Anticommutation bounds for Ising bonds with mixed axes on a 15-site fragment of the triangular lattice

With Pauli matrices X, Y, Z on 15 sites, H is the sum of
−XᵢXⱼ on i–j = 1–4, 2–3, 2–6, 3–6, 4–5, 8–9, 8–11, 10–11, 10–13, 12–14, 12–15
−ZᵢZⱼ on i–j = 1–5, 4–7, 5–7, 5–8, 6–9, 7–8, 7–10, 7–11, 9–12, 11–13, 14–15
Bound its lowest eigenvalue E₀.

Bounds, including those on the stars' eigenvalues, are rounded outwards (lower ones down, upper ones up). Percentages come from the printed bounds.

The 22 terms alone give E₀ ≥ −22×1 = −22. If strings P anticommute in pairs, (Σ cP)² = Σ c². Split H into such groups, and add up their minima:
  −X₁X₄ − Z₄Z₇ ≥ −√2
  −X₂X₆ − Z₆Z₉ ≥ −√2
  −X₄X₅ − Z₅Z₇ ≥ −√2
  −X₈X₉ − Z₇Z₈ ≥ −√2
  −X₈X₁₁ − Z₅Z₈ ≥ −√2
  −X₁₀X₁₁ − Z₇Z₁₀ ≥ −√2
  −X₁₀X₁₃ − Z₁₁Z₁₃ ≥ −√2
  −X₁₂X₁₄ − Z₉Z₁₂ ≥ −√2
  −X₁₂X₁₅ − Z₁₄Z₁₅ ≥ −√2
  the 4 terms left, one by one, ≥ −4
So E₀ ≥ −9×√2 − 4×1 ≥ −16.728.

Halving some terms between two groups does better:
  −X₁X₄ − Z₁Z₅ ≥ −√2
  −X₂X₃ ≥ −1
  −X₂X₆ − 0.5Z₆Z₉ ≥ −√1.25
  −X₃X₆ − 0.5Z₆Z₉ ≥ −√1.25
  −0.5X₄X₅ − Z₄Z₇ ≥ −√1.25
  −0.5X₄X₅ − Z₅Z₇ ≥ −√1.25
  −0.5X₈X₉ − Z₅Z₈ ≥ −√1.25
  −0.5X₈X₉ − Z₇Z₈ ≥ −√1.25
  −X₈X₁₁ − Z₇Z₁₁ ≥ −√2
  −X₁₀X₁₁ − Z₇Z₁₀ ≥ −√2
  −X₁₀X₁₃ − Z₁₁Z₁₃ ≥ −√2
  −X₁₂X₁₄ − Z₁₄Z₁₅ ≥ −√2
  −X₁₂X₁₅ − Z₉Z₁₂ ≥ −√2
So E₀ ≥ −6×√2 − 1 − 6×√1.25 ≥ −16.194.

Or split H into stars, each with half of each of one site's bonds. Their lowest eigenvalues are at least −0.708 for {1,13,14,15}, −1 for {2,3}, −1.119 for {4,6,9,10,12}, −1.582 for {5}, −2.5 for {7} and −1.415 for {8,11}, so E₀ ≥ −17.339.

From above, take a stabilizer state with X₂X₃ = X₂X₆ = X₁₂X₁₄ = X₁₂X₁₅ = Z₁Z₅ = Z₄Z₇ = Z₅Z₇ = Z₅Z₈ = Z₇Z₁₀ = Z₇Z₁₁ = Z₁₁Z₁₃ = +1. Then X₃X₆ = X₂X₃·X₂X₆ = +1 and Z₇Z₈ = Z₅Z₇·Z₅Z₈ = +1. The other 9 terms average 0, as each anticommutes with one of these (X₁X₄ with Z₁Z₅, X₄X₅ with Z₁Z₅, X₈X₉ with Z₅Z₈, X₈X₁₁ with Z₅Z₈, X₁₀X₁₁ with Z₇Z₁₀, X₁₀X₁₃ with Z₇Z₁₀, Z₆Z₉ with X₂X₆, Z₉Z₁₂ with X₁₂X₁₄, …). So E₀ ≤ −13×1 = −13.

A Lanczos vector on 32,768 states certifies E₀ ≤ −15.23041. Relative to that upper bound, the groups are 6.3% off, the stars 14% and the stabilizer state 15%. A moment bound minimizes ⟨H⟩ requiring only ⟨O†O⟩ ≥ 0, for O in the span of 1 and:
  the 45 single Paulis (59 moments after symmetry): no gain over −22
  the 22 terms, knowing only which anticommute (Lovász): E₀ ≥ −16.074, 5.5% off
  the terms, with their true products (185 moments): E₀ ≥ −15.998, 5.0% off
  + all strings on a site or bond (663 moments, 0.3 s): E₀ ≥ −15.375, 0.95% off
  + products of touching terms (1043 moments, 0.6 s): E₀ ≥ −15.248, 0.12% off
  + products of any two terms (4504 moments, 36 s): E₀ ≥ −15.23048, <0.001% off

Uncertified means of each type of term:
term | Lovász | last relaxation | a ground state
XX | 0.710 | 0.613 | 0.612
ZZ | 0.751 | 0.772 | 0.772